Delsarte–Yudin and Cohn–Woo three-point bounds for 35 particles on the sphere S³ with the Gaussian core exp(−5r²)

N = 35 classical particles lie on the unit sphere in ℝ⁴, and r is the chord between two. The energy E sums exp(−5r²) over all 595 pairs, and E₀ is its minimum.

Bounds are rounded outwards (lower ones down, upper ones up). The percentages that pairs and triples leave or close come from the printed bounds, and shares of the slack are rounded so that they add up.

With t = x·y = 1 − r²/2, a pair has f(t) = exp(10t − 10). The zonal polynomials of S³ are P₁ = t, P₂ = (4t² − 1)/3, P₃ = 2t³ − t, P₄ = (16t⁴ − 12t² + 1)/5, P₅ = (16t⁵ − 16t³ + 3t)/3, P₆ = (64t⁶ − 80t⁴ + 24t² − 1)/7, … By the addition theorem, each structure factor S_k = 1 + (2/35) Σ_pairs P_k(t) is a sum of squares. For h = Σ c_k P_k,
E = 612.5 c₀ − 17.5 h(1) + Σ_pairs (f − h) + 17.5 Σ_(k≥1) c_k S_k,
so E₀ ≥ 612.5 c₀ − 17.5 h(1) if h ≤ f and c₁, c₂, … ≥ 0.

Where should h touch f? The uniform moments are ⟨t^j⟩ = 0, 1/4, 0, 1/8, 0, 5/64, 0, … If S₁ to S_m vanished, a particle's 34 partners would have Σ t^j = 35⟨t^j⟩ − 1 = −1, 31/4, −1, 27/8, −1, 111/64, −1, … up to j = m. Rule m, the Gauss or Radau quadrature for these sums, puts w partners at each root t of a polynomial. As f's derivatives are nonnegative, its Hermite interpolant there is an h ≤ f. Each has c_k ≥ 0, and proves E₀ ≥ 17.5 Σ w f. The last column is the rule's own 1 + Σ w P_(m+1)(t), which no real configuration can make negative. All entries are calculated from the unrounded t and w.
m | polynomial | t (w) | f(t) | lower bound | S_(m+1)
1 | 34t + 1 | −1/34 (34) | 3.383×10⁻⁵ | 0.02 | −10
2 | (t + 1)(44t − 9) | −1 (6.6), 0.205 (27.4) | 2.061×10⁻⁹, 0.0003511 | 0.16 | −11
3 | 40t² + 4t − 9 | −0.527 (16.27), 0.427 (17.73) | 2.336×10⁻⁷, 0.003246 | 1.00 | −4.9
4 | (t + 1)(54t² − 10t − 9) | −1 (2.23), −0.326 (17.93), 0.511 (13.84) | 2.061×10⁻⁹, 1.742×10⁻⁶, 0.007537 | 1.82 | −4.3
5 | 42t³ + 12t² − 17t − 2 | −0.744 (7.27), −0.112 (15.88), 0.570 (10.85) | 2.671×10⁻⁸, 1.478×10⁻⁵, 0.01362 | 2.589 | −1.2
6 | (t + 1)(48t³ + 6t² − 18t − 1) | −1 (0.7), −0.652 (8.35), −0.055 (14.71), 0.581 (10.23) | 2.061×10⁻⁹, 6.724×10⁻⁸, 2.620×10⁻⁵, 0.01522 | 2.732 | 1.8
At m = 7, 16t⁴ + 32t³ − 12t − 1 has a root outside (−1, 1). Rule 6 has S₈ = 5.4, S₉ = −1.4, S₁₀ = −0.43, S₁₁ = 0.81, S₁₂ = 1.5. Imposing S_k ≥ 0 up to k = 22 gives 2.774.

For an explicit h of degree 5, round the nodes to −0.75, −0.75, −0.1, −0.1, 0.55, 0.55 (doubled where h is tangent). Calculated unrounded and shown to 6 decimals (or to one digit where that would give 0), f's divided differences are
order 0: 3×10⁻⁸, 3×10⁻⁸, 0.000017, 0.000017, 0.011109, 0.011109
order 1: 3×10⁻⁷, 0.000026, 0.000167, 0.017065, 0.11109
order 2: 0.000039, 0.000217, 0.025997, 0.144654
order 3: 0.000274, 0.01983, 0.182549
order 4: 0.015043, 0.125168
order 5: 0.084711
h = 3×10⁻⁸ + (3×10⁻⁷)(t + 0.75) + 0.000039(t + 0.75)² + 0.000274(t + 0.75)²(t + 0.1) + 0.015043(t + 0.75)²(t + 0.1)² + 0.084711(t + 0.75)²(t + 0.1)²(t − 0.55)
= −0.00014 − 0.003291t − 0.016247t² + 0.020553t³ + 0.112461t⁴ + 0.084711t⁵
= 0.009856 + 0.033457 P₁ + 0.051074 P₂ + 0.052632 P₃ + 0.035144 P₄ + 0.015883 P₅.
Here f − h = (t + 0.75)²(t + 0.1)²(t − 0.55)² f⁽⁶⁾(ξ)/720 ≥ 0, h(1) = 0.19805 and E₀ ≥ 2.57.

Could real particles follow rule 6? Call its shells A, B, C, D. The polynomials ℓ_a = Σ ℓ_ak P_k that are 1 on shell a and 0 on the others are −0.02 − 0.24 P₁ − 0.18 P₂ − 0.96 P₃, 0.3371 − 0.2282 P₁ + 1.3855 P₂ + 1.9507 P₃, 0.3103 − 0.5328 P₁ − 2.2367 P₂ − 1.3935 P₃, 0.3726 + 1.0009 P₁ + 1.0312 P₂ + 0.4029 P₃. Sums of their products would be uniform averages, so a pair in shell c, at t, would carry 35 Σ ℓ_ak ℓ_bk P_k(t)/n_k − ℓ_a(1)δ_bc − ℓ_b(1)δ_ac triangles with the other sides a and b, where n_k = 1, 4, 9, 16 counts harmonics. The table uses the unrounded t and ℓ, and takes each triangle on one of its sides.
ab on c | Gram determinant | count
AA on A | −4 | 0.42
AB on A | −2.727 | −1.034
AC on A | −1.113 | 1.156
AD on A | −0.175 | −0.842
BB on A | −1.698 | 2.662
BC on A | −0.499 | −3.507
BD on A | −0.005 | 10.231
CC on A | −0.012 | 16.094
CD on A | −0.277 | 0.972
DD on A | −1.353 | −0.127
BB on B | −0.826 | −0.655
BC on B | 0.101 | 3.432
BD on B | 0.307 | 4.352
CC on B | 0.566 | 6.696
CD on B | 0.276 | 4.88
DD on B | −0.541 | 0.144
CC on C | 0.991 | 4.765
CD on C | 0.659 | 4.383
DD on C | 0.284 | 3.035
DD on D | 0.379 | 4.761
The count is negative for AB on A, AD on A, BC on A, DD on A and BB on B. The count is positive, although a negative determinant forbids the triangle, for AA on A, AC on A, BB on A, BD on A, CC on A, CD on A and DD on B.

For three distinct particles x, y, z let u = x·y, v = x·z, p = y·z − uv and q = (1 − u²)(1 − v²). The zonal polynomials of the azimuths about x become Q₀ = 1, Q₁ = p, Q₂ = (3p² − q)/2, Q₃ = (5p³ − 3pq)/2, Q₄ = (35p⁴ − 30p²q + 3q²)/8, Q₅ = (63p⁵ − 70p³q + 15pq²)/8, … Averaged over triples, M_k[i, j] = 33⟨u^i v^j Q_k⟩ + ⟨u^(i+j) (1 − u²)^k⟩ is positive semidefinite, by the same addition theorem, and the Gram determinant requires q ≥ p². A semidefinite program adds this up to total degree D, and interval arithmetic verifies its bound.
D | moments | nearest shells t (w) with w > 0.06, uncertified | lower bound | seconds
12 | 101 | …, −0.69 (6.5), −0.36 (0.8), −0.28 (4.8), 0.01 (11.1), 0.59 (9.9) | no gain | 1.3
14 | 146 | …, −0.65 (3.7), −0.3 (4.9), −0.005 (11.3), 0.32 (0.5), 0.59 (9.8) | 2.796 | 2.0
16 | 203 | …, −0.44 (3), −0.18 (6.3), 0.05 (8.3), 0.45 (0.7), 0.59 (9.3) | 2.820 | 7.2

The best of 1000 numerical descents has, numerically, 9 kinds of site, with t from −0.966 to 0.683. Its verified energy gives 2.820 ≤ E₀ ≤ 2.944. Pairs alone leave 5.8% of the upper bound. Triples close 0% of that at D = 12, 12.9% at D = 14 and 27.1% at D = 16, leaving 4.2%.

At D = 16 the gain over pairs (uncertified) falls to 90% without M₀, 23% without M₁, 53% without M₂, 43% without M₃, 91% without M₄ and 87% without M₅. It stays above 95% without q ≥ p². These tests don't cover the other constraints. S₁ to S₁₀ are 0, 0.0016, 0, 0.0023, 0.00020, 0.026, 2.6, 3.1, 0.50, 0 in the relaxed optimum (where 0 means under 10⁻⁴) and 2.1×10⁻⁵, 0.0030, 0.0024, 0.012, 0.034, 0.075, 2.8, 2.5, 0.46, 0.45 in the trial. On the trial, the certificate's slack comes from penalized triangles (46%), M₀ (9%), M₂ (9%), M₄ (8%), M₃ (6%), M₁ (6%), M₅ (6%), the S_k (6%) and smaller terms (4%).